Stark shift of isothiazole-5-carbaldehyde at 30 kV/cm

Treat isothiazole-5-carbaldehyde (SMILES O=Cc1ccns1), with the dihedral S–C–C–O near 0°, as a rigid rotor with principal axes a, b and c, ignoring nuclear spin and any torsion or inversion (whose tunnelling can average away a component of a real dipole). Its calculated dipole (B3LYP/def2-SVPD) is 1.17 D along the a axis and 3.28 D along the b axis. With no angular momentum about the field, a state is a function of the field's direction n = (x, y, z) in the frame (a, b, c). In GHz, with its rounded rotational constants, a coupling of 0.5034 per D·kV/cm and L = −i n×∇ on the unit sphere,

H = 5.33 L_x² + 1.87 L_y² + 1.38 L_z² − 17.7x − 49.5y.

Bound its lowest eigenvalue E, and how well 30 kV/cm orients the dipole. All claims are about this model, not about experiment.

Bounds, including derived ones and any figure marked "at least", are rounded outwards (lower ones down, upper ones up), and the field term's minimum is rounded down. Gaps and percentages come from the printed bounds.

The field term alone gives E ≥ −52.5694. To use the kinetic energy, take Barta's bound E ≥ min Hψ/ψ with ψ = exp(k·n). The linear part of this local energy is (3.25k_x − 17.7)x + (6.71k_y − 49.5)y, when k_z = 0, and the rest is −5.33(n×k)_x² − 1.87(n×k)_y² − 1.38(n×k)_z². Cancelling the linear part, with k ≈ (5.45, 7.38, 0), proves E ≥ −346, worse than before. The better choice k = (0.9, 2, 0) has

Hψ/ψ ≈ −14.775x − 36.08y − 5.52x² + 4.968xy − 1.118y² − 22.835z².

Add 22.84(x² + y² + z² − 1), which is zero, and complete the squares:

17.32(x + 0.1434y − 0.4265)² + 21.37(y − 0.7947)² + 0.0053z² − 39.486.

Done in exact fractions, this gives E ≥ −39.49.

From above, k = (1.2, 2.7, 0) has |⟨n⟩| = coth 2|k| − 1/(2|k|) = 0.830790, with |k| = 2.95466, and energy (0.830790/2.95466)(1.625·1.2² + 3.355·2.7² − 17.7·1.2 − 49.5·2.7). Hence E ≤ −36.01.

For a convergent ladder, keep the spherical harmonics up to J, and within the rest replace the field term by its minimum, about −52.5694. That lowers H and leaves only shell J + 1 coupled; higher shells lie above 1.38(J + 2)(J + 3) − 52.5694. At J = 0 the coupled levels solve E = −17.7²/[3(−49.32 − E)] − 49.5²/[3(−45.86 − E)], the rest of shell 1 lies at −45.37, and the bound is the least of all these.

J | lower | Ritz (upper) | gap/|E| | time
0 | −62 | 0 | 170% | 4 ms
1 | −54 | −27 | 74% | 4 ms
2 | −46 | −34 | 33% | 5 ms
3 | −37.9 | −36.1 | 4.9% | 6 ms
4 | −36.52 | −36.41 | 0.30% | 7 ms
5 | −36.4559 | −36.4500 | 0.016% | 9 ms
6 | −36.45305 | −36.45278 | 0.00074% | 10 ms
7 | −36.452942 | −36.452933 | 2.5×10⁻⁵% | 10 ms
8 | −36.452939 | −36.452938 | 2.7×10⁻⁶% | 20 ms

So the exponentials miss E by 8.3% from below and 1.2% from above, and the ladder passes them at J = 3 and J = 3. Second-order perturbation theory, −(17.7²/3.25 + 49.5²/6.71)/3 = −154, is too low by at least 110. Harmonic libration about the field, with quanta 12.05 and 22.78, gives half their sum less 52.5694, or −35.15, too high by at least 1.3. Taken alone, the dipole along a gives [−10.959, −10.958] and the dipole along b gives [−33.465, −33.464]; their sum is too low by at least 7.9.

E is concave in the field, and its slope against the relative field is −√(17.7² + 49.5²)⟨cos⟩, for the angle between dipole and field. At 29.7 and 30.3 kV/cm it is at least −36.01502 and −36.89131, against at most −36.45293 midway. So (−36.01502 + 36.45293)/0.01 ≤ √(17.7² + 49.5²)⟨cos⟩ ≤ (−36.45293 + 36.89131)/0.01, and for isothiazole-5-carbaldehyde ⟨cos⟩ lies in [0.83301, 0.83391]. The last Ritz state has ⟨n⟩ = (0.326, 0.768, 0), uncertified, for a dipole along (0.337, 0.942, 0). The next eigenvalue of this H, 3.25 above E without a field, lies in [−24.46094, −24.46093] by the last row's matrices, which is 11.9919 to 11.9921 above it.

Gaps and ratios use the printed bounds unless stated. Intermediate decimals and uncertified values are each rounded from full precision. The comparisons with E use the table's best bounds, which are tighter than the worked exponentials'.